Anticommutation bounds for the Γ model on a trivalent cage of 2 triangles, 3 quadrilaterals, 2 pentagons and 2 heptagons

With Pauli matrices X, Y, Z on 14 sites, H is the sum of
YᵢZⱼ + ZᵢYⱼ on i–j = 1–5, 2–3, 4–12, 6–9, 7–8, 10–11, 13–14
XᵢZⱼ + ZᵢXⱼ on i–j = 1–2, 3–4, 5–6, 7–14, 8–9, 10–13, 11–12
XᵢYⱼ + YᵢXⱼ on i–j = 1–3, 2–11, 4–5, 6–7, 8–14, 9–10, 12–13
Bound its lowest eigenvalue E₀.

Bounds, including those on the stars' eigenvalues, are rounded outwards (lower ones down, upper ones up). Percentages come from the printed bounds.

The 42 terms alone give E₀ ≥ −42×1 = −42. If strings P anticommute in pairs, (Σ cP)² = Σ c². Split H into such groups, and add up their minima:
  Y₁Z₅ + Z₁X₂ + X₁Y₃ ≥ −√3
  Z₁Y₅ + Z₅X₆ + Y₄X₅ ≥ −√3
  Y₂Z₃ + X₁Z₂ + X₂Y₁₁ ≥ −√3
  Z₂Y₃ + Z₃X₄ + Y₁X₃ ≥ −√3
  Y₄Z₁₂ + X₃Z₄ + X₄Y₅ ≥ −√3
  Z₄Y₁₂ + X₁₁Z₁₂ + X₁₂Y₁₃ ≥ −√3
  Y₆Z₉ + X₅Z₆ + X₆Y₇ ≥ −√3
  Z₆Y₉ + X₈Z₉ + X₉Y₁₀ ≥ −√3
  Y₇Z₈ + Z₇X₁₄ + Y₆X₇ ≥ −√3
  Z₇Y₈ + Z₈X₉ + X₈Y₁₄ ≥ −√3
  Y₁₀Z₁₁ + Z₁₀X₁₃ + Y₉X₁₀ ≥ −√3
  Z₁₀Y₁₁ + Z₁₁X₁₂ + Y₂X₁₁ ≥ −√3
  Y₁₃Z₁₄ + X₁₀Z₁₃ + Y₁₂X₁₃ ≥ −√3
  Z₁₃Y₁₄ + X₇Z₁₄ + Y₈X₁₄ ≥ −√3
So E₀ ≥ −14×√3 ≥ −24.249.

Or split H into stars, each with half of each of one site's bonds. Their lowest eigenvalues are at least −1.708 for {1…14}, so E₀ ≥ −23.912.

From above, take a stabilizer state with X₁Y₃ = Y₁X₃ = X₂Y₁₁ = Y₂X₁₁ = X₄Y₅ = Y₄X₅ = X₆Y₇ = Y₆X₇ = X₈Y₁₄ = Y₈X₁₄ = X₉Y₁₀ = Y₉X₁₀ = X₁₂Y₁₃ = Y₁₂X₁₃ = −1. The other 28 terms average 0, as each anticommutes with one of these (Y₁Z₅ with X₁Y₃, Z₁Y₅ with X₁Y₃, Y₂Z₃ with X₁Y₃, Z₂Y₃ with Y₁X₃, Y₄Z₁₂ with X₄Y₅, Z₄Y₁₂ with X₄Y₅, Y₆Z₉ with X₆Y₇, Z₆Y₉ with X₆Y₇, …). So E₀ ≤ −14×1 = −14.

A Lanczos vector on 16,384 states certifies E₀ ≤ −19.06047. Relative to that upper bound, the groups are 27% off, the stars 25% and the stabilizer state 27%. A moment bound minimizes ⟨H⟩ requiring only ⟨O†O⟩ ≥ 0, for O in the span of 1 and:
  the 42 single Paulis (819 moments after symmetry, 0.2 s): E₀ ≥ −37.840, 98.5% off
  the 42 terms, knowing only which anticommute (Lovász): E₀ ≥ −24.249, 27% off
  the terms, with their true products (771 moments, 0.3 s): E₀ ≥ −23.197, 22% off

Uncertified means of each type of term:
term | Lovász | last relaxation | a ground state
YZ | −0.577 | −0.594 | −0.483
ZY | −0.577 | −0.522 | −0.434
XZ | −0.577 | −0.539 | −0.459
ZX | −0.577 | −0.543 | −0.430
XY | −0.577 | −0.557 | −0.454
YX | −0.577 | −0.559 | −0.463